The Neumann gap of a polyomino of 16 squares

A B · C D E F
· G · H I J ·
K L M N · · ·
O P · · · · ·

With ∂ψ/∂n = 0 on the boundary of these 16 unit squares, the continuum −∇² has λ₁ = 0. Bound λ₂. Where is its eigenfunction steepest?

Bounds are rounded outwards (lower ones down, upper ones up). Widths come from the printed bounds.

Let m be the mean of ψ on a square. Over adjacent pairs, Σ(m − m′)² ≤ ∫|∇ψ|², and the variance within the squares is at most ∫|∇ψ|²/π². Adding the variances between and within them gives 1/λ₂ ≤ 1/a + 1/π², where a is the gap of the squares' graph Laplacian.

Dropping DI, EJ and OP leaves a tree. Join every pair of squares by its path. By Cauchy–Schwarz, 16/a is at most the largest total length of the paths through one link.

link | smaller side | sizes | each side's summed distances to it | total length
MN | ABGKLMOP | 8, 8 | 17, 20 | 8×8 + 8×17 + 8×20 = 360
HN | CDEFHIJ | 7, 9 | 13, 25 | 7×9 + 9×13 + 7×25 = 355
LM | ABGKLOP | 7, 9 | 10, 28 | 7×9 + 9×10 + 7×28 = 349
CH | CDEF | 4, 12 | 6, 37 | 4×12 + 12×6 + 4×37 = 268
CD | DEF | 3, 13 | 3, 49 | 3×13 + 13×3 + 3×49 = 225
GL | ABG | 3, 13 | 3, 41 | 3×13 + 13×3 + 3×41 = 201
DE | EF | 2, 14 | 1, 62 | 2×14 + 14×1 + 2×62 = 166
BG | AB | 2, 14 | 1, 54 | 2×14 + 14×1 + 2×54 = 150
HI | IJ | 2, 14 | 1, 44 | 2×14 + 14×1 + 2×44 = 130
KL | KO | 2, 14 | 1, 44 | 2×14 + 14×1 + 2×44 = 130
EF | F | 1, 15 | 0, 76 | 15 + 76 = 91
AB | A | 1, 15 | 0, 68 | 15 + 68 = 83
IJ | J | 1, 15 | 0, 58 | 15 + 58 = 73
KO | O | 1, 15 | 0, 58 | 15 + 58 = 73
LP | P | 1, 15 | 0, 46 | 15 + 46 = 61

So a ≥ 2/45 and λ₂ ≥ 0.0442. The full Laplacian has the diagonal (1, 2, 2, 3, 3, 1, 2, 3, 3, 2, 2, 4, 2, 2, 2, 2). With 0.07 taken off it, the pivots are 0.930, 0.855, 1.93, 2.41, 2.52, 0.532, 0.760, 2.27, 1.68, 0.104, 1.93, 2.10, 1.45, −2.05, 1.26, 0.00089. Only N's is negative, so a > 0.07 and λ₂ ≥ 0.0695. From above, try a bilinear ψ with these corner values:

−21 −21 −21  15  16  19  21  22
−22 −20 −19  13  15  18  21  22
−16 −16 −12   3  10  18  19   ·
−16 −15 −11   0   4   ·   ·   ·
−16 −15 −15   ·   ·   ·   ·   ·

Summed from A to P, ∫|∇ψ|² = (10 + 16 + 28 + 60 + 40 + 6 + 228 + 484 + 244 + 34 + 4 + 102 + 1036 + 312 + 6 + 64)/6 = 1337/3, ∫ψ² = (15880 + 14770 + 7846 + 10434 + 14062 + 16644 + 10212 + 4018 + 8488 + 13012 + 8932 + 6612 + 1414 + 804 + 8652 + 7084)/36 = 37216/9 and ∫ψ = 0. Without its mean, ψ gives λ₂ ≤ 0.108. On triangles of diameter h, Crouzeix–Raviart elements with Liu's correction, and conforming linear ones, give these lower and upper bounds:

h | edges | lower | upper | width/upper | time
1 | 110 | 0.080 | 0.109 | 27% | 10 ms
1/2 | 412 | 0.0874 | 0.0985 | 11% | 20 ms
1/4 | 1592 | 0.0903 | 0.0948 | 4.7% | 40 ms
1/8 | 6256 | 0.0916 | 0.0934 | 1.9% | 0.3 s (also bounding λ₃ to λ₆)

As the last mesh also gives λ₃ ≥ 0.352, the level is simple. An accurate trial state spends these percentages of its kinetic energy in each square, uncertified:

<1  1  ·  2  2  1 <1
 ·  7  · 17  7  1  ·
<1  9 34 17  ·  ·  ·
<1  2  ·  ·  ·  ·  ·

H, M and N take 68% of it, on 19% of the area.